Rydberg blockade on a cuboctahedron with capped triangles, at detuning Δ = 6

Among 20 atoms, the blockaded pairs are the path 1–2–…–20, 1–13, 1–14, 2–4, 2–13, 2–14, 2–19, 3–19, 4–6, 4–11, 4–19, 5–11, 6–8, 6–11, 6–20, 7–20, 8–10, 8–15, 8–20, 9–15, 10–12, 10–13, 10–15, 11–13, 14–16, 14–17, 15–17, 17–19, 17–20, 18–20. No such pair may be doubly excited. In units of half the Rabi frequency, H = −Σ σˣᵢ − Δk on the allowed configurations, where k counts excited atoms and Δ = 6. Bound the lowest energy E₀.

Bounds, including those on Hψ/ψ, ⟨k⟩ and the cliques' levels, are rounded outwards (lower ones down, upper ones up). Widths come from the printed bounds.

Keeping the blockade only inside the cliques {1}, {2,3,4,19}, {5}, {6,7,8,20}, {9}, {10,11,12,13}, {14,15,16,17}, {18} enlarges the space, which can only lower the energy. Each clique is then a superatom whose drive grows as √size, with lowest level −(6 + √(36 + 4×4))/2 > −6.606 and −(6 + √(36 + 4×1))/2 > −6.163, so E₀ ≥ −4×6.606 − 4×6.163 = −51.076.

Off-diagonal elements are ≤ 0, so E₀ ≥ min Hψ/ψ for any ψ > 0 (Barta). The N(k) configurations with k excitations leave at most F(k) atoms free to be excited. Take ψ = 2.5ᵏ. Then Hψ/ψ (last column) is lowest for an excited set that leaves the most free:
k | N | such a set | its free atoms | F | −k/2.5 − 6k − 2.5F ≥
0 | 1 | {} | {1…20} | 20 | −50
1 | 20 | {1} | {3…12,15…20} | 16 | −46.4
2 | 142 | {1,3} | {5…12,15,16,17,18,20} | 13 | −45.3
3 | 448 | {1,3,5} | {7,8,9,10,12,15,16,17,18,20} | 10 | −44.2
4 | 659 | {1,3,5,12} | {7,8,9,15,16,17,18,20} | 8 | −45.6
5 | 448 | {1,3,5,7,12} | {9,15,16,17,18} | 5 | −44.5
6 | 142 | {1,3,5,7,9,12} | {16,17,18} | 3 | −45.9
7 | 20 | {1,3,5,7,9,12,16} | {18} | 1 | −47.3
8 | 1 | {1,3,5,7,9,12,16,18} | {} | 0 | −51.2
So this ψ gives E₀ ≥ −51.20. From above, ψ = 15ᵏ weights the rows by N×225ᵏ, mostly k = 7 (8.1%) and k = 8 (91.6%). The unrounded weights give ⟨k⟩ ≥ 7.913, so E₀ ≤ −(6 + 2/15)⟨k⟩ ≤ −48.53.

Now let ψ be any function of k. Barta gives E₀ ≥ −49.43 if every ratio r(k) = ψ(k+1)/ψ(k) has F(k)r(k) ≤ 49.43 − 6k − k/r(k−1). Rounding each down:
  r(0) = 49.43/20 → 2.471
  r(1) = (49.43 − 6 − 1/2.471)/16 → 2.689
  r(2) = (49.43 − 12 − 2/2.689)/13 → 2.822
  r(3) = (49.43 − 18 − 3/2.822)/10 → 3.036
  r(4) = (49.43 − 24 − 4/3.036)/8 → 3.014
  r(5) = (49.43 − 30 − 5/3.014)/5 → 3.554
  r(6) = (49.43 − 36 − 6/3.554)/3 → 3.913
  r(7) = (49.43 − 42 − 7/3.913)/1 → 5.641
and finally 49.43 − 48 − 8/5.641 ≈ 0.012 ≥ 0. This is a tridiagonal eigenproblem with squared off-diagonals (k+1)F(k) = 20, 32, 39, 40, 40, 30, 21, 8. Rayleigh's upper bound replaces F(k) by its mean (k+1)N(k+1)/N(k), giving 20, 2²×142/20 ≈ 28.4, 3²×448/142 ≈ 28.4, 4²×659/448 ≈ 23.5, 5²×448/659 ≈ 17.0, 6²×142/448 ≈ 11.4, 7²×20/142 ≈ 6.90, 8²×1/20 ≈ 3.20.

Or each excited atom brings its own factor:
atoms | neighbours | factor | true occupation ≈
1, 3, 5, 7, 9, 12, 16, 18 | 1: {2,13,14} | 5.93 | 0.97
2, 4, 6, 8, 10, 11, 13, 14, 15, 17, 19, 20 | 2: {1,3,4,13,14,19} | 0.16 | <0.0001
Of the 1881 configurations, none is worse than the first of these three:
  none excited, all free: −8×5.93 − 12×0.16 ≥ −49.360
  {1,3,5,7,9,12,16,18} excited, none free: −48 − 8/5.93 ≥ −49.350
  {1,3,5,7,9,12,17} excited, none free: −42 − 6/5.93 − 1/0.16 ≥ −49.262
So E₀ ≥ −49.360, against −51.20 with one factor.

Barta's and Rayleigh's bounds, each optimized separately, with parameters counted after symmetry and widths relative to the 1.29949 that driving provably gains below −48:
  ψ(k), from the two tridiagonal eigenvalues (8 parameters): [−49.4208, −48.5371], 68%
  a factor per excited atom (2 parameters): [−49.3487, −49.2994], 3.8%
  × a function of k (9 parameters): [−49.3011, −49.2994], 0.13%
  × a factor per free atom (10 parameters): [−49.299539, −49.299490], 0.0038%
  × second-neighbour pair factors (13 parameters): [−49.299493, −49.299490], <0.001%
  eigenvector (all 1881 configurations): [−49.299491, −49.299490]

Eigenvectors also give E₀ ≥ −47.3532 at Δ = 5.75 and −51.2499 at 6.25. By concavity in Δ, the ground state's ⟨k⟩ lies between 4(49.29949 − 47.3532) = 7.78516 and 4(51.2499 − 49.29949) = 7.80164. So a measurement finds the one maximum independent set with probability ≥ ⟨k⟩ − 7 ≥ 0.78516 (numerically 0.81).